Which types of cubic operator raise the lower bound

Example 1: borinic acid with its H3–B–O–H5 dihedral at 30°, in 6-31G

Borinic acid (BH₃O, SMILES BO), turned about its B–O bond so that the dihedral H3–B–O–H5 is 30° (from 180°). Its nuclei are fixed at these points, in Å:
B −0.03 0.069 −0.7
O −0.08 −0.069 0.617
H3 0.953 −0.307 −1.215
H4 −0.913 0.54 −1.327
H5 0.745 −0.029 1.103
We keep 12 electrons in 22 localized RHF/6-31G orbitals, and freeze 4 core electrons. Filled in Hartree–Fock: 1 = σ(B–O), 2 = σ(B–H3), 3 = σ(B–H4), 4 = sp(O), 5 = p(O), 6 = σ(O–H5). Empty: 7 = p(B), 8 = σ*(B–O), 9 = σ*(B–H3), 10 = σ*(B–H4), 11 = σ*(O–H5). Outer (empty, and beyond the valence shells): 12–15 = s, px, py, pz on B; 16–19 = s, px, py, pz on O; 20 = s on H3; 21 = s on H4; 22 = s on H5.

H is the Hamiltonian in these orbitals, defined by its integrals rounded to doubles, and E₀ is its lowest singlet energy, in this finite basis and not the continuum. Energies are in millihartree, measured from the Hartree–Fock energy, rounded to −101.26890 hartree. Hartree–Fock means the solution that our iterations reach, which need not be the lowest. Bounds are proved, rounding errors included, and other numbers are only computed. The bounds are rounded outwards, and the windows between them come from the printed numbers, as do percentages. A solve can stop short of its optimum, usually by under 0.1 millihartree, so two solves of the same program can differ slightly.

A lower bound L comes from a semidefinite program that writes H − L as a sum of squares, plus terms that vanish at this electron number and spin. The P, Q and G conditions supply the squares O†O in which O is a sum of terms a_p a_q (P), of terms a†_p a†_q (Q), or of terms a†_p a_q and a constant (G). The T2′ condition supplies (C + u)†(C + u) + (C + v)(C + v)†, whose three-body parts cancel. Here C is a sum of cubic terms a†_p a_q a_r, and u and v are sums of single annihilators. We use the doublet part of T2′, in which C has spin ½ and is a sum of terms E_pq a_r, where E_pq = a†_p↑ a_q↑ + a†_p↓ a_q↓. The dual program minimizes the energy over one- and two-electron density matrices that give the vanishing terms a zero mean and no allowed square a negative one. No real state need have these relaxed density matrices. A square's mean is a quadratic form in its coefficients, so each condition says that this form's matrix has no negative eigenvalue. To write it, we normal-order the terms with respect to Hartree–Fock, and count distinct products of spin-orbital operators as orthonormal.

An upper bound comes from a trial state, for which we try two or more choices of orbitals and starting point, suggested by a rough solve with T2′, and keep the most promising. Apart from the bound, we compute the state's second-order perturbation correction, from a random sample of its terms if there are too many to sum.

A selected-CI trial state of about 500,000 determinants in localized orbitals gives E₀ ≤ −194.0, and second-order perturbation theory would lower its energy by 1.1. P, Q and G give E₀ ≥ −239.1, so the window between the bounds is 45.1 wide.

The whole T2′ matrix has rows for 22³ = 10648 index triples pqr. It gives E₀ ≥ −196.4, a window of 2.4. We now build it up by type, with u and v ranging over all orbitals. We sort the orbitals into classes: n = 4, 5 (filled, on one atom); f = 1–3, 6 (other filled); e = 7–22 (empty). A pattern such as e†ne stands for the terms a†_p a_q a_r with p in e, one of q and r in n and the other in e, and ∗ is any orbital. Each round tries adding each of several patterns, and keeps the one that gains most per new triple. We stop after 11 rounds, or sooner if we have 94% of the whole matrix's gain or fewer than three candidates.

Before trying a change, we find the lowest and the fifth-lowest eigenvalue of the enlarged T2′ matrix at the present relaxed density matrices, in thousandths. A negative eigenvalue is a violation, and any above −0.05 is shown as 0.

We consider the patterns with at most one ∗. A round's candidates are those that hold under 45% of all triples and would add something, counting as one any that would add the same triples. If that makes 20 or more, we cut them down to those that would add at least 10% to our triples, or at least 2% of all triples. If there are more than twelve candidates, we make a quick estimate of the lowest eigenvalue with each, and try the seven with the lowest ratio of that to (new triples)^0.6, and four others at random.

Round 1. We try 11 of the 31 candidates.
pattern | new triples | lowest eigenvalue | fifth
n†ff | 32 | 0 | 0
f†ne | 256 | 0 | 0
f†ff | 64 | −0.4 | 0
f†fe | 512 | −2.9 | −1.7
f†f∗ | 640 | −3.3 | −1.9
f†ee | 1024 | −8.8 | 0
f†e∗ | 1792 | −9.6 | −3.2
e†nf | 256 | 0 | 0
e†ff | 256 | −3.1 | 0
e†f∗ | 2560 | −9.1 | −4.2
∗†ff | 352 | −3.3 | −0.1
Gains (here and below, from the unrounded bounds), largest first: e†f∗ 11.1, f†e∗ 3.3, f†ee 1.7, ∗†ff 0.89, e†ff 0.75, f†f∗ 0.47, f†fe 0.36, n†ff 0.00, f†ne 0.00, f†ff 0.00, e†nf 0.00.
We add e†f∗, which makes 2560 triples and gives E₀ ≥ −228.0, a window of 34.0.

Round 2, with e†f∗. We try 11 of the 15 candidates.
pattern | new triples | lowest eigenvalue | fifth
n†fe | 256 | −1.4 | −0.6
n†f∗ | 320 | −1.9 | −1.4
n†ee | 512 | −3.7 | −0.8
n†e∗ | 896 | −6.2 | −2.8
f†n∗ | 336 | −3.8 | −2.1
f†fe | 512 | −4.2 | −1.7
f†f∗ | 640 | −5.3 | −4.0
f†ee | 1024 | −7.7 | −1.6
f†e∗ | 1792 | −9.2 | −4.6
e†n∗ | 1088 | −7.6 | −3.7
∗†ne | 1408 | −6.3 | −4.1
Gains, largest first: e†n∗ 15.0, ∗†ne 12.0, f†e∗ 10.0, n†e∗ 7.7, f†f∗ 6.4, f†ee 5.5, f†n∗ 4.2, f†fe 2.8, n†ee 2.5, n†f∗ 2.4, n†fe 0.94.
We add e†n∗, which makes 3648 triples and gives E₀ ≥ −213.0, a window of 19.0.

Round 3, with e†f∗ and e†n∗. We try 11 of the 13 candidates.
pattern | new triples | lowest eigenvalue | fifth
n†fe | 256 | −1.5 | −0.5
n†f∗ | 320 | −2.4 | −1.3
n†ee | 512 | −1.6 | −0.5
f†ne | 256 | −2.1 | −0.6
f†n∗ | 336 | −2.7 | −1.6
f†fe | 512 | −3.7 | −1.4
f†f∗ | 640 | −4.8 | −3.5
f†ee | 1024 | −5.9 | −1.4
f†e∗ | 1792 | −7.8 | −4.1
e†ee | 4096 | −5.6 | −3.1
∗†fe | 768 | −4.3 | −1.8
Gains, largest first: f†e∗ 8.3, f†f∗ 7.3, e†ee 5.1, ∗†fe 5.0, f†ee 4.9, f†fe 3.9, f†n∗ 3.2, n†f∗ 3.0, n†ee 1.7, n†fe 1.4, f†ne 1.3.
We add f†f∗, which makes 4288 triples and gives E₀ ≥ −205.7, a window of 11.7.

Round 4, with e†f∗, e†n∗ and f†f∗. We try 11 of the 17 candidates.
pattern | new triples | lowest eigenvalue | fifth
n†nn | 8 | −0.7 | 0
n†nf | 32 | −0.6 | −0.1
n†n∗ | 168 | −1.3 | −0.6
n†ff | 32 | −0.9 | −0.3
n†ee | 512 | −1.5 | −0.3
n†e∗ | 896 | −2.0 | −0.7
f†nn | 16 | −0.9 | −0.2
f†n∗ | 272 | −1.2 | −0.5
f†e∗ | 1280 | −3.6 | −0.9
e†ee | 4096 | −2.7 | −1.3
∗†nn | 24 | −0.9 | −0.4
Gains, largest first: f†e∗ 4.0, e†ee 3.9, n†e∗ 3.6, n†ee 1.9, n†n∗ 1.8, f†n∗ 1.5, ∗†nn 0.74, n†ff 0.63, f†nn 0.56, n†nf 0.34, n†nn 0.15.
We add f†nn, which makes 4304 triples and gives E₀ ≥ −205.1, a window of 11.1.

Round 5, with e†f∗, e†n∗, f†f∗ and f†nn. We try 11 of the 14 candidates.
pattern | new triples | lowest eigenvalue | fifth
n†nn | 8 | −0.7 | 0
n†nf | 32 | −0.6 | −0.1
n†n∗ | 168 | −1.3 | −0.6
n†ff | 32 | −0.6 | −0.2
n†f∗ | 320 | −1.2 | −0.4
n†ee | 512 | −1.2 | −0.3
n†e∗ | 896 | −1.7 | −0.7
f†ne | 256 | −1.0 | −0.3
f†ee | 1024 | −2.5 | −0.6
f†e∗ | 1280 | −3.3 | −0.8
∗†ne | 384 | −1.4 | −0.5
Gains, largest first: f†e∗ 3.8, n†e∗ 3.4, f†ee 3.0, ∗†ne 2.1, n†ee 1.8, n†n∗ 1.7, n†f∗ 1.4, f†ne 0.89, n†ff 0.47, n†nf 0.32, n†nn 0.17.
We add n†nn, which makes 4312 triples and gives E₀ ≥ −204.9, a window of 10.9.

Round 6, with e†f∗, e†n∗, f†f∗, f†nn and n†nn. We try 11 of the 13 candidates.
pattern | new triples | lowest eigenvalue | fifth
n†nf | 32 | −0.7 | −0.2
n†n∗ | 160 | −1.1 | −0.3
n†ff | 32 | −0.7 | −0.2
n†fe | 256 | −0.3 | −0.1
n†f∗ | 320 | −1.2 | −0.4
n†ee | 512 | −1.6 | −0.4
f†ne | 256 | −1.2 | −0.3
f†ee | 1024 | −2.5 | −0.6
f†e∗ | 1280 | −3.3 | −0.9
e†ee | 4096 | −2.5 | −1.3
∗†ne | 384 | −1.4 | −0.5
Gains, largest first: f†e∗ 3.8, e†ee 3.7, f†ee 3.0, ∗†ne 2.1, n†ee 1.8, n†n∗ 1.6, n†f∗ 1.5, f†ne 0.91, n†fe 0.60, n†ff 0.47, n†nf 0.39.
We add n†ff, which makes 4344 triples and gives E₀ ≥ −204.5, a window of 10.5.

Round 7, with e†f∗, e†n∗, f†f∗, f†nn, n†nn and n†ff.
pattern | new triples | lowest eigenvalue | fifth
n†nf | 32 | −0.8 | −0.1
n†ne | 128 | −0.6 | −0.2
n†n∗ | 160 | −1.3 | −0.4
n†fe | 256 | −0.3 | −0.1
n†f∗ | 288 | −1.0 | −0.2
n†ee | 512 | −1.4 | −0.4
n†e∗ | 896 | −1.7 | −0.7
f†ne | 256 | −0.8 | −0.2
f†ee | 1024 | −2.5 | −0.6
f†e∗ | 1280 | −2.6 | −0.9
e†ee | 4096 | −2.4 | −1.2
∗†ne | 384 | −1.0 | −0.4
Gains, largest first: f†e∗ 3.5, e†ee 3.5, n†e∗ 3.3, f†ee 3.1, ∗†ne 1.9, n†ee 1.7, n†n∗ 1.6, n†ne 1.4, n†f∗ 1.0, f†ne 0.69, n†fe 0.58, n†nf 0.43.
We add n†nf, which makes 4376 triples and gives E₀ ≥ −204.0, a window of 10.0.

Round 8, with e†f∗, e†n∗, f†f∗, f†nn, n†nn, n†ff and n†nf.
pattern | new triples | lowest eigenvalue | fifth
n†ne | 128 | −0.6 | −0.2
n†fe | 256 | −0.3 | −0.1
n†ee | 512 | −1.4 | −0.4
n†e∗ | 896 | −1.7 | −0.7
f†ne | 256 | −0.3 | −0.1
f†ee | 1024 | −3.0 | −0.8
f†e∗ | 1280 | −3.1 | −0.8
e†ee | 4096 | −2.4 | −1.2
∗†ne | 384 | −0.7 | −0.3
Gains, largest first: f†e∗ 3.4, e†ee 3.4, n†e∗ 3.1, f†ee 3.0, n†ee 1.8, ∗†ne 1.6, n†ne 1.2, n†fe 0.60, f†ne 0.56.
We add n†ne, which makes 4504 triples and gives E₀ ≥ −202.8, a window of 8.8.

Round 9, with e†f∗, e†n∗, f†f∗, f†nn, n†nn, n†ff, n†nf and n†ne.
pattern | new triples | lowest eigenvalue | fifth
n†fe | 256 | −0.3 | −0.1
n†ee | 512 | −1.3 | −0.3
n†e∗ | 768 | −1.3 | −0.3
f†ne | 256 | −0.2 | −0.1
f†ee | 1024 | −2.7 | −0.6
f†e∗ | 1280 | −2.7 | −0.6
e†ee | 4096 | −2.6 | −1.1
Gains, largest first: f†e∗ 2.9, f†ee 2.7, e†ee 2.7, n†e∗ 1.9, n†ee 1.5, n†fe 0.52, f†ne 0.42.
We add n†ee, which makes 5016 triples and gives E₀ ≥ −201.3, a window of 7.3.

Round 10, with e†f∗, e†n∗, f†f∗, f†nn, n†nn, n†ff, n†nf, n†ne and n†ee.
pattern | new triples | lowest eigenvalue | fifth
n†fe | 256 | −0.1 | 0
f†ne | 256 | −0.1 | −0.1
f†ee | 1024 | −2.8 | −1.1
f†e∗ | 1280 | −2.8 | −1.1
e†ee | 4096 | −1.4 | −0.9
Gains, largest first: f†e∗ 3.5, f†ee 3.3, e†ee 2.0, f†ne 0.38, n†fe 0.37.
We add f†ee, which makes 6040 triples and gives E₀ ≥ −198.1, a window of 4.1.

So 57% of the triples gain 41.0 of the possible 42.7, or 96%.

Example 2: vinylborane, in the valence orbitals of 6-31G

The definitions and methods carry over from above, with every symbol now referring to this example.

Vinylborane (C₂H₅B, SMILES C=CB, with its heavy atoms numbered from the left). Its nuclei are fixed at these points, in Å:
C1 −0.222 −1.172 0
C2 0.462 −0.026 0
B −0.203 1.366 0
H4 −1.301 −1.179 0
H5 0.253 −2.142 0
H6 1.545 −0.105 0
H7 −1.37 1.45 0
H8 0.452 2.335 0
We keep 16 electrons in 17 localized RHF/6-31G valence orbitals, freeze 6 core electrons and leave out everything beyond the span of the intrinsic atomic orbitals (built on a minimal ANO-RCC basis). Filled in Hartree–Fock: 1 = σ(C1–C2), 2 = π(C1–C2), 3 = σ(C1–H4), 4 = σ(C1–H5), 5 = σ(C2–B), 6 = σ(C2–H6), 7 = σ(B–H7), 8 = σ(B–H8). Empty: 9 = σ*(C1–C2), 10 = π*(C1–C2), 11 = σ*(C1–H4), 12 = σ*(C1–H5), 13 = σ*(C2–B), 14 = σ*(C2–H6), 15 = p(B), 16 = σ*(B–H7), 17 = σ*(B–H8).

Energies are in millihartree, measured from the Hartree–Fock energy, rounded to −103.25099 hartree.

A selected-CI trial state of about 1 million determinants in localized orbitals gives E₀ ≤ −180.5, and second-order perturbation theory would lower its energy by 0.05. P, Q and G give E₀ ≥ −248.9, so the window between the bounds is 68.4 wide.

The whole T2′ matrix has rows for 17³ = 4913 index triples pqr. It gives E₀ ≥ −182.3, a window of 1.8. We now build it up by type, with u and v ranging over all orbitals. We sort the orbitals into classes: π = 2 (filled π); Π = 10 (empty π); f = 1, 3–8 (other filled); e = 9, 11–17 (other empty). A pattern such as e†πe stands for the terms a†_p a_q a_r with p in e, one of q and r in π and the other in e, and ∗ is any orbital.

We consider the patterns with at most one ∗.

Round 1. We try 11 of the 66 candidates.
pattern | new triples | lowest eigenvalue | fifth
π†fe | 112 | −4.6 | −2.7
π†e∗ | 208 | −4.7 | −2.7
Π†πf | 14 | 0 | 0
Π†Πf | 14 | 0 | 0
Π†fe | 112 | −4.5 | −1.7
f†Πf | 98 | −3.7 | −1.5
f†ee | 448 | −12.2 | −4.6
e†ff | 392 | −12.6 | −5.1
e†ee | 512 | −5.9 | −4.0
∗†ff | 833 | −13.4 | −6.2
∗†ee | 1088 | −18.0 | −7.5
Gains (here and below, from the unrounded bounds), largest first: ∗†ff 11.1, ∗†ee 10.3, e†ff 9.7, f†ee 5.2, e†ee 0.56, π†e∗ 0.47, π†fe 0.44, Π†fe 0.27, f†Πf 0.26, Π†πf 0.00, Π†Πf 0.00.
We add e†ff, which makes 392 triples and gives E₀ ≥ −239.2, a window of 58.7.

Round 2, with e†ff. We try 11 of the 38 candidates.
pattern | new triples | lowest eigenvalue | fifth
π†fe | 112 | −4.2 | −2.9
π†f∗ | 189 | −5.9 | −4.1
Π†f∗ | 189 | −8.0 | −3.5
f†ee | 448 | −5.4 | 0
e†πf | 112 | −8.7 | −1.4
e†π∗ | 264 | −11.2 | −3.7
e†Πf | 112 | −0.8 | −0.2
e†Πe | 128 | −1.7 | −1.0
e†f∗ | 1120 | −11.8 | −7.3
e†ee | 512 | −10.0 | −5.7
∗†πf | 238 | −10.2 | −5.6
Gains, largest first: ∗†πf 18.5, e†f∗ 13.8, Π†f∗ 11.3, π†f∗ 6.7, e†π∗ 6.4, e†πf 5.5, e†ee 4.8, π†fe 1.8, f†ee 1.2, e†Πe 0.43, e†Πf 0.20.
We add ∗†πf, which makes 630 triples and gives E₀ ≥ −220.7, a window of 40.2.

Round 3, with e†ff and ∗†πf. We try 11 of the 33 candidates.
pattern | new triples | lowest eigenvalue | fifth
Π†f∗ | 175 | −5.6 | −2.2
Π†ee | 64 | −0.8 | −0.1
f†Πf | 98 | −4.3 | −3.1
f†Πe | 112 | −1.8 | −0.2
f†ff | 343 | −5.4 | −3.5
e†π∗ | 152 | −6.5 | −3.0
e†Πf | 112 | −5.2 | −2.6
e†Π∗ | 264 | −9.4 | −4.0
e†ee | 512 | −10.7 | −6.8
∗†Πf | 238 | −7.7 | −4.1
∗†Πe | 272 | −4.8 | −2.6
Gains, largest first: e†ee 5.1, e†Π∗ 3.4, ∗†Πf 2.9, e†π∗ 2.8, f†ff 2.6, ∗†Πe 1.7, Π†f∗ 1.5, e†Πf 1.1, f†Πf 0.80, Π†ee 0.17, f†Πe 0.05.
We add e†π∗, which makes 782 triples and gives E₀ ≥ −217.8, a window of 37.3.

Round 4, with e†ff, ∗†πf and e†π∗. We try 11 of the 29 candidates.
pattern | new triples | lowest eigenvalue | fifth
π†e∗ | 208 | −3.4 | −1.4
Π†f∗ | 175 | −5.4 | −2.4
f†Πf | 98 | −4.6 | −3.2
f†ff | 343 | −5.8 | −4.0
f†fe | 784 | −11.4 | −7.0
f†f∗ | 1225 | −13.3 | −8.9
f†ee | 448 | −5.4 | −1.3
e†Πf | 112 | −6.1 | −3.1
e†Π∗ | 248 | −7.9 | −3.6
e†ee | 512 | −10.4 | −6.2
∗†Πf | 238 | −8.2 | −4.1
Gains, largest first: f†f∗ 14.3, f†fe 11.8, e†ee 4.0, ∗†Πf 4.0, f†ff 3.5, e†Π∗ 2.8, Π†f∗ 2.0, e†Πf 1.9, f†ee 1.9, π†e∗ 1.2, f†Πf 1.1.
We add e†Πf, which makes 894 triples and gives E₀ ≥ −215.9, a window of 35.4.

Round 5, with e†ff, ∗†πf, e†π∗ and e†Πf. We try 11 of the 27 candidates.
pattern | new triples | lowest eigenvalue | fifth
π†e∗ | 208 | −3.7 | −1.4
Π†fe | 112 | −3.2 | −1.7
Π†f∗ | 175 | −5.2 | −2.9
f†Πf | 98 | −4.8 | −3.0
f†Πe | 112 | −2.4 | −1.0
f†fe | 784 | −10.1 | −6.6
e†Πe | 128 | −4.4 | −1.8
e†Π∗ | 136 | −4.5 | −2.3
e†ee | 512 | −9.0 | −5.1
∗†Πf | 126 | −4.8 | −3.1
∗†fe | 1904 | −12.8 | −9.5
Gains, largest first: ∗†fe 17.6, f†fe 10.9, e†ee 3.9, Π†f∗ 2.2, ∗†Πf 2.0, π†e∗ 1.6, f†Πf 1.3, Π†fe 0.96, e†Π∗ 0.87, e†Πe 0.82, f†Πe 0.65.
We add ∗†Πf, which makes 1020 triples and gives E₀ ≥ −213.9, a window of 33.4.

Round 6, with e†ff, ∗†πf, e†π∗, e†Πf and ∗†Πf. We try 11 of the 25 candidates.
pattern | new triples | lowest eigenvalue | fifth
π†f∗ | 161 | −3.6 | −1.9
Π†f∗ | 161 | −4.5 | −1.4
f†π∗ | 133 | −4.6 | −2.0
f†Πe | 112 | −2.1 | −1.2
f†Π∗ | 133 | −5.1 | −1.7
f†fe | 784 | −9.9 | −6.3
f†e∗ | 1456 | −12.1 | −7.9
e†Πe | 128 | −4.6 | −2.8
e†Π∗ | 136 | −4.9 | −2.9
e†fe | 896 | −6.5 | −5.5
e†ee | 512 | −8.9 | −5.1
Gains, largest first: f†e∗ 13.9, f†fe 10.5, e†fe 8.5, e†ee 3.9, e†Π∗ 2.1, e†Πe 2.0, π†f∗ 1.3, Π†f∗ 1.3, f†π∗ 1.1, f†Π∗ 1.1, f†Πe 0.61.
We add e†Πe, which makes 1148 triples and gives E₀ ≥ −211.9, a window of 31.4.

Round 7, with e†ff, ∗†πf, e†π∗, e†Πf, ∗†Πf and e†Πe. We try 11 of the 23 candidates.
pattern | new triples | lowest eigenvalue | fifth
π†f∗ | 161 | −3.9 | −1.8
Π†f∗ | 161 | −4.4 | −1.3
f†π∗ | 133 | −5.6 | −1.9
f†Π∗ | 133 | −5.3 | −1.4
f†fe | 784 | −9.2 | −5.5
f†f∗ | 1127 | −11.1 | −6.9
f†e∗ | 1456 | −11.2 | −7.5
e†fe | 896 | −6.0 | −5.4
e†ee | 512 | −8.3 | −4.7
∗†Πe | 144 | −2.7 | −1.6
∗†fe | 1904 | −11.5 | −8.4
Gains, largest first: ∗†fe 16.3, f†e∗ 13.5, f†f∗ 11.7, f†fe 10.0, e†fe 8.1, e†ee 3.6, Π†f∗ 2.1, ∗†Πe 2.0, f†π∗ 1.6, π†f∗ 1.5, f†Π∗ 1.0.
We add ∗†Πe, which makes 1292 triples and gives E₀ ≥ −209.9, a window of 29.4.

Round 8, with e†ff, ∗†πf, e†π∗, e†Πf, ∗†Πf, e†Πe and ∗†Πe. We try 11 of the 20 candidates.
pattern | new triples | lowest eigenvalue | fifth
π†fe | 112 | −2.5 | −1.4
π†f∗ | 161 | −3.8 | −1.8
Π†f∗ | 161 | −2.5 | −1.4
f†πe | 112 | −2.0 | −1.0
f†π∗ | 133 | −5.1 | −1.9
f†fe | 784 | −9.0 | −5.6
f†f∗ | 1127 | −10.9 | −7.0
f†ee | 448 | −7.0 | −2.7
e†ee | 512 | −8.6 | −4.8
∗†πe | 144 | −2.4 | −1.3
∗†ee | 1088 | −10.1 | −6.2
Gains, largest first: f†f∗ 11.3, ∗†ee 10.8, f†fe 9.3, f†ee 4.2, e†ee 3.6, f†π∗ 1.6, Π†f∗ 1.6, ∗†πe 1.5, π†f∗ 1.4, f†πe 1.1, π†fe 0.84.
We add f†π∗, which makes 1425 triples and gives E₀ ≥ −208.3, a window of 27.8.

Round 9, with e†ff, ∗†πf, e†π∗, e†Πf, ∗†Πf, e†Πe, ∗†Πe and f†π∗. We try 11 of the 17 candidates.
pattern | new triples | lowest eigenvalue | fifth
π†fe | 112 | −2.6 | −1.0
Π†fe | 112 | −1.2 | −0.7
Π†f∗ | 161 | −2.6 | −1.2
f†fe | 784 | −8.7 | −5.1
f†f∗ | 1127 | −10.5 | −6.6
f†ee | 448 | −7.0 | −2.4
f†e∗ | 1232 | −10.3 | −7.4
e†ee | 512 | −8.1 | −4.6
∗†ff | 441 | −4.7 | −3.3
∗†fe | 1904 | −10.8 | −8.1
∗†ee | 1088 | −10.0 | −6.2
Gains, largest first: ∗†fe 16.0, f†e∗ 13.6, ∗†ee 11.5, f†f∗ 10.9, f†fe 9.1, f†ee 5.0, ∗†ff 4.6, e†ee 3.2, Π†f∗ 1.5, π†fe 0.70, Π†fe 0.51.
We add f†fe, which makes 2209 triples and gives E₀ ≥ −199.2, a window of 18.7.

Round 10, with e†ff, ∗†πf, e†π∗, e†Πf, ∗†Πf, e†Πe, ∗†Πe, f†π∗ and f†fe. We try 11 of the 14 candidates.
pattern | new triples | lowest eigenvalue | fifth
π†f∗ | 161 | −1.0 | −0.4
π†e∗ | 192 | −1.2 | −0.5
Π†fe | 112 | −1.0 | −0.3
Π†f∗ | 161 | −1.9 | −0.3
Π†e∗ | 192 | −1.3 | −0.5
f†ff | 343 | −2.5 | −1.8
f†ee | 448 | −5.1 | −2.9
e†fe | 896 | −3.6 | −2.6
e†e∗ | 1408 | −4.6 | −3.5
∗†ff | 441 | −2.5 | −1.8
∗†ee | 1088 | −7.3 | −4.1
Gains, largest first: ∗†ee 11.1, e†e∗ 8.4, e†fe 6.5, f†ee 4.5, ∗†ff 2.5, f†ff 1.9, Π†f∗ 0.96, π†e∗ 0.94, Π†e∗ 0.90, π†f∗ 0.57, Π†fe 0.27.
We add ∗†ee, which makes 3297 triples and gives E₀ ≥ −188.1, a window of 7.6.

Round 11, with e†ff, ∗†πf, e†π∗, e†Πf, ∗†Πf, e†Πe, ∗†Πe, f†π∗, f†fe and ∗†ee.
pattern | new triples | lowest eigenvalue | fifth
π†fe | 112 | −0.3 | −0.1
π†f∗ | 161 | −0.3 | −0.1
π†e∗ | 128 | −0.3 | −0.1
Π†fe | 112 | −0.1 | 0
Π†f∗ | 161 | −0.8 | −0.1
Π†e∗ | 128 | −0.3 | −0.1
f†ff | 343 | −1.6 | −0.5
e†fe | 896 | −1.0 | −0.5
∗†ff | 441 | −1.6 | −0.5
∗†fe | 1120 | −1.2 | −0.6
Gains, largest first: ∗†fe 2.3, e†fe 2.0, ∗†ff 1.7, f†ff 1.4, Π†f∗ 0.50, Π†e∗ 0.33, π†f∗ 0.26, π†e∗ 0.23, π†fe 0.22, Π†fe 0.13.
We add f†ff, which makes 3640 triples and gives E₀ ≥ −186.7, a window of 6.2.

So 74% of the triples gain 62.2 of the possible 66.6, or 93%.

Example 3: the molecule C₂H₂O₂ (SMILES C#COO) with its O3–O4 bond stretched to 1.85 Å, in the valence orbitals of 6-31G

The definitions and methods carry over from above, with every symbol now referring to this example.

The molecule C₂H₂O₂ (SMILES C#COO, with its heavy atoms numbered from the left), with its O3–O4 bond stretched from 1.45 to 1.85 Å. Its nuclei are fixed at these points, in Å:
C1 −0.141 −1.922 0
C2 0.255 −0.789 0
O3 0.685 0.426 0
O4 −0.692 1.661 0
H5 −0.421 −2.93 0
H6 −0.205 2.496 0
We keep 22 electrons in 18 localized RHF/6-31G valence orbitals, freeze 8 core electrons and leave out everything beyond the span of the intrinsic atomic orbitals (built on a minimal ANO-RCC basis). Filled in Hartree–Fock: 1 = σ(C1–C2), 2 = π(C1–C2), 3 = πz(C1–C2), 4 = σ(C1–H5), 5 = σ(C2–O3), 6 = sp(O3), 7 = pz(O3), 8 = σ(O3–O4), 9 = sp(O4), 10 = pz(O4), 11 = σ(O4–H6). Empty: 12 = σ*(C1–C2), 13 = π*(C1–C2), 14 = πz*(C1–C2), 15 = σ*(C1–H5), 16 = σ*(C2–O3), 17 = σ*(O3–O4), 18 = σ*(O4–H6).

Energies are in millihartree, measured from the Hartree–Fock energy, rounded to −226.27359 hartree.

A selected-CI trial state of about 1 million determinants in localized orbitals gives E₀ ≤ −292.2, and second-order perturbation theory would lower its energy by 0.09. P, Q and G give E₀ ≥ −361.5, so the window between the bounds is 69.3 wide.

The whole T2′ matrix has rows for 18³ = 5832 index triples pqr. It gives E₀ ≥ −296.1, a window of 3.9. We now build it up by type, with u and v ranging over all orbitals. We sort the orbitals into classes: π = 2, 3 (filled π); Π = 13, 14 (empty π); f = 1, 4–11 (other filled); e = 12, 15–18 (other empty). A pattern such as e†πe stands for the terms a†_p a_q a_r with p in e, one of q and r in π and the other in e, and ∗ is any orbital.

We consider the patterns with at most one ∗.

Round 1. We try 11 of the 66 candidates.
pattern | new triples | lowest eigenvalue | fifth
π†fe | 180 | −3.0 | −0.9
Π†πΠ | 16 | −2.8 | 0
Π†π∗ | 136 | −7.4 | −1.8
Π†Π∗ | 136 | −5.3 | −0.1
f†πe | 180 | 0 | 0
e†πf | 180 | 0 | 0
e†πe | 100 | −2.1 | 0
e†f∗ | 1215 | −6.3 | −3.1
∗†πΠ | 144 | −4.4 | 0
∗†ΠΠ | 72 | 0 | 0
∗†Πf | 648 | −7.3 | −1.1
Gains (here and below, from the unrounded bounds), largest first: e†f∗ 3.1, Π†π∗ 0.41, ∗†Πf 0.19, ∗†πΠ 0.13, π†fe 0.12, Π†Π∗ 0.08, Π†πΠ 0.03, e†πe 0.02, f†πe 0.01, e†πf 0.01, ∗†ΠΠ 0.01.
We add Π†π∗, which makes 136 triples and gives E₀ ≥ −361.1, a window of 68.9.

Round 2, with Π†π∗. We try 11 of the 58 candidates.
pattern | new triples | lowest eigenvalue | fifth
Π†Πf | 72 | −4.5 | −1.4
Π†Πe | 40 | −0.5 | 0
Π†e∗ | 270 | −3.7 | −1.7
f†Πf | 324 | −12.1 | −0.8
f†Π∗ | 612 | −13.4 | −3.0
f†fe | 810 | −7.0 | −3.5
e†πΠ | 40 | −2.6 | −0.5
e†Πe | 100 | −4.8 | 0
e†f∗ | 1215 | −18.9 | −6.7
∗†πf | 576 | −9.5 | −4.3
∗†Πf | 648 | −15.1 | −4.5
Gains, largest first: e†f∗ 12.6, f†fe 4.7, ∗†Πf 2.6, f†Π∗ 2.4, ∗†πf 2.1, f†Πf 1.2, Π†e∗ 0.60, Π†Πf 0.26, e†πΠ 0.15, e†Πe 0.09, Π†Πe 0.03.
We add e†f∗, which makes 1351 triples and gives E₀ ≥ −348.5, a window of 56.3.

Round 3, with Π†π∗ and e†f∗. We try 11 of the 34 candidates.
pattern | new triples | lowest eigenvalue | fifth
Π†Π∗ | 120 | −6.8 | −3.6
Π†ff | 162 | −12.4 | −0.4
Π†f∗ | 414 | −14.9 | −5.0
f†Πf | 324 | −12.3 | −2.8
f†Π∗ | 612 | −13.1 | −4.0
f†ff | 729 | −9.0 | −4.0
f†f∗ | 2187 | −19.2 | −9.3
e†π∗ | 160 | −10.3 | −5.1
e†Π∗ | 160 | −10.9 | −4.1
e†e∗ | 325 | −12.7 | −5.4
∗†πΠ | 128 | −6.4 | −4.0
Gains, largest first: f†f∗ 21.4, f†Π∗ 11.5, Π†f∗ 10.1, f†ff 9.3, e†e∗ 6.4, Π†ff 6.3, e†π∗ 5.9, f†Πf 5.7, e†Π∗ 5.2, Π†Π∗ 4.9, ∗†πΠ 3.9.
We add Π†Π∗, which makes 1471 triples and gives E₀ ≥ −343.6, a window of 51.4.

Round 4, with Π†π∗, e†f∗ and Π†Π∗. We try 11 of the 33 candidates.
pattern | new triples | lowest eigenvalue | fifth
π†π∗ | 136 | −9.3 | −4.0
π†e∗ | 310 | −7.2 | −3.5
Π†ff | 162 | −7.3 | −0.4
Π†f∗ | 342 | −8.3 | −3.7
e†π∗ | 160 | −10.0 | −3.9
e†Π∗ | 160 | −8.6 | −3.1
e†ee | 125 | −6.3 | −2.3
e†e∗ | 325 | −12.6 | −4.2
∗†πe | 320 | −7.2 | −2.2
∗†Πf | 396 | −9.6 | −3.0
∗†ee | 450 | −12.1 | −5.2
Gains, largest first: Π†f∗ 7.3, ∗†ee 6.6, e†π∗ 6.2, ∗†Πf 5.4, Π†ff 5.2, e†Π∗ 5.1, e†e∗ 4.8, π†π∗ 4.7, π†e∗ 4.3, e†ee 2.6, ∗†πe 2.6.
We add e†π∗, which makes 1631 triples and gives E₀ ≥ −337.4, a window of 45.2.

Round 5, with Π†π∗, e†f∗, Π†Π∗ and e†π∗. We try 11 of the 31 candidates.
pattern | new triples | lowest eigenvalue | fifth
π†π∗ | 136 | −10.3 | −4.7
π†Π∗ | 136 | −5.4 | −1.8
Π†ff | 162 | −7.1 | −0.4
Π†f∗ | 342 | −8.1 | −1.6
f†Πf | 324 | −7.5 | −2.2
f†Πe | 180 | −1.6 | −0.7
e†ee | 125 | −14.0 | −3.6
e†e∗ | 225 | −16.9 | −4.7
∗†πf | 396 | −9.1 | −5.4
∗†πe | 220 | −8.9 | −1.3
∗†ee | 450 | −16.1 | −4.9
Gains, largest first: Π†f∗ 7.3, ∗†πf 6.4, Π†ff 5.4, ∗†ee 5.2, f†Πf 4.9, π†π∗ 4.8, π†Π∗ 3.5, e†e∗ 2.7, ∗†πe 2.0, e†ee 1.4, f†Πe 0.97.
We add π†π∗, which makes 1767 triples and gives E₀ ≥ −332.6, a window of 40.4.

Round 6, with Π†π∗, e†f∗, Π†Π∗, e†π∗ and π†π∗. We try 11 of the 28 candidates.
pattern | new triples | lowest eigenvalue | fifth
π†f∗ | 414 | −4.7 | −2.7
π†e∗ | 270 | −3.8 | −1.9
Π†ff | 162 | −8.2 | −0.5
Π†f∗ | 342 | −8.9 | −1.4
f†πf | 324 | −5.5 | −3.7
f†πe | 180 | −2.6 | −0.6
f†ee | 225 | −8.4 | −1.1
f†e∗ | 1395 | −16.1 | −5.4
e†ee | 125 | −11.3 | −2.5
e†e∗ | 225 | −14.2 | −3.6
∗†ee | 450 | −12.8 | −3.9
Gains, largest first: f†e∗ 14.1, Π†f∗ 8.2, Π†ff 6.4, ∗†ee 5.7, π†f∗ 4.9, f†πf 3.7, f†ee 3.1, π†e∗ 2.8, e†e∗ 2.7, e†ee 1.7, f†πe 0.89.
We add Π†ff, which makes 1929 triples and gives E₀ ≥ −326.2, a window of 34.0.

Round 7, with Π†π∗, e†f∗, Π†Π∗, e†π∗, π†π∗ and Π†ff. We try 11 of the 26 candidates.
pattern | new triples | lowest eigenvalue | fifth
Π†fe | 180 | −3.9 | −0.7
f†πf | 324 | −4.4 | −3.2
f†πe | 180 | −2.7 | −0.7
f†π∗ | 612 | −9.6 | −5.7
f†Πf | 324 | −6.3 | −2.4
f†Π∗ | 612 | −6.7 | −3.8
f†ee | 225 | −8.7 | −1.0
f†e∗ | 1395 | −16.8 | −5.4
e†ee | 125 | −13.6 | −2.6
e†e∗ | 225 | −16.5 | −3.6
∗†ee | 450 | −14.7 | −4.0
Gains, largest first: f†e∗ 12.1, f†π∗ 7.3, f†Π∗ 6.8, ∗†ee 5.4, f†ee 3.2, f†πf 3.2, f†Πf 3.2, e†e∗ 2.3, Π†fe 1.8, e†ee 1.6, f†πe 0.91.
We add f†ee, which makes 2154 triples and gives E₀ ≥ −323.1, a window of 30.9.

Round 8, with Π†π∗, e†f∗, Π†Π∗, e†π∗, π†π∗, Π†ff and f†ee. We try 11 of the 25 candidates.
pattern | new triples | lowest eigenvalue | fifth
π†Π∗ | 120 | −2.9 | −1.7
π†e∗ | 270 | −8.4 | −1.8
f†Πe | 180 | −4.9 | −0.8
f†fe | 810 | −6.4 | −3.6
f†e∗ | 1170 | −10.9 | −4.2
e†Π∗ | 120 | −3.3 | −1.1
e†ee | 125 | −9.3 | −1.6
e†e∗ | 225 | −12.5 | −2.4
∗†Πe | 320 | −6.7 | −1.8
∗†fe | 1170 | −9.6 | −5.1
∗†ee | 225 | −10.1 | −2.6
Gains, largest first: f†e∗ 8.9, ∗†fe 8.7, f†fe 6.0, ∗†Πe 4.2, π†e∗ 3.0, π†Π∗ 2.9, ∗†ee 2.3, e†e∗ 2.2, f†Πe 1.9, e†ee 1.5, e†Π∗ 1.2.
We add π†Π∗, which makes 2274 triples and gives E₀ ≥ −320.1, a window of 27.9.

Round 9, with Π†π∗, e†f∗, Π†Π∗, e†π∗, π†π∗, Π†ff, f†ee and π†Π∗. We try 11 of the 23 candidates.
pattern | new triples | lowest eigenvalue | fifth
π†f∗ | 342 | −5.4 | −1.8
π†e∗ | 230 | −8.5 | −1.6
f†π∗ | 612 | −8.3 | −4.5
f†Πe | 180 | −5.7 | −0.8
f†Π∗ | 612 | −8.8 | −5.0
f†f∗ | 2187 | −10.3 | −7.8
e†Π∗ | 120 | −3.0 | −0.8
e†ee | 125 | −8.8 | −1.4
e†e∗ | 225 | −11.8 | −2.0
∗†Πe | 280 | −5.8 | −1.8
∗†ee | 225 | −9.5 | −2.3
Gains, largest first: f†f∗ 14.0, f†Π∗ 8.2, f†π∗ 6.5, π†f∗ 3.4, ∗†Πe 3.3, f†Πe 2.5, ∗†ee 2.5, e†e∗ 2.2, π†e∗ 2.0, e†ee 1.6, e†Π∗ 1.2.
We add f†Πe, which makes 2454 triples and gives E₀ ≥ −317.6, a window of 25.4.

Round 10, with Π†π∗, e†f∗, Π†Π∗, e†π∗, π†π∗, Π†ff, f†ee, π†Π∗ and f†Πe. We try 11 of the 21 candidates.
pattern | new triples | lowest eigenvalue | fifth
π†ff | 162 | −3.5 | −1.0
π†fe | 180 | −3.6 | −1.3
π†e∗ | 230 | −9.8 | −1.6
Π†e∗ | 230 | −3.8 | −1.1
f†πf | 324 | −5.4 | −2.9
f†Π∗ | 432 | −6.2 | −3.4
e†Π∗ | 120 | −2.4 | −0.8
e†ee | 125 | −7.9 | −1.4
e†e∗ | 225 | −10.1 | −1.9
∗†ff | 891 | −6.7 | −4.5
∗†ee | 225 | −9.2 | −2.2
Gains, largest first: ∗†ff 7.8, f†Π∗ 5.6, ∗†ee 3.0, f†πf 2.5, π†e∗ 2.4, Π†e∗ 2.2, e†e∗ 2.2, π†ff 2.1, e†ee 1.6, e†Π∗ 1.3, π†fe 1.0.
We add ∗†ee, which makes 2679 triples and gives E₀ ≥ −314.6, a window of 22.4.

Round 11, with Π†π∗, e†f∗, Π†Π∗, e†π∗, π†π∗, Π†ff, f†ee, π†Π∗, f†Πe and ∗†ee. We try 11 of the 16 candidates.
pattern | new triples | lowest eigenvalue | fifth
π†ff | 162 | −2.8 | −0.4
π†fe | 180 | −2.0 | −1.2
π†f∗ | 342 | −3.3 | −1.3
Π†fe | 180 | −3.0 | −0.5
f†πf | 324 | −4.7 | −2.5
f†π∗ | 612 | −6.5 | −3.7
f†Πf | 324 | −3.8 | −2.0
f†Π∗ | 432 | −5.8 | −3.1
f†ff | 729 | −4.7 | −3.4
f†e∗ | 990 | −7.3 | −3.1
e†Π∗ | 120 | −1.4 | −0.5
Gains, largest first: f†e∗ 7.2, f†ff 6.3, f†π∗ 5.6, f†Π∗ 5.5, f†Πf 2.9, π†f∗ 2.8, f†πf 2.3, π†ff 1.7, Π†fe 1.5, π†fe 1.1, e†Π∗ 1.0.
We add f†Π∗, which makes 3111 triples and gives E₀ ≥ −309.1, a window of 16.9.

So 53% of the triples gain 52.4 of the possible 65.4, or 80%.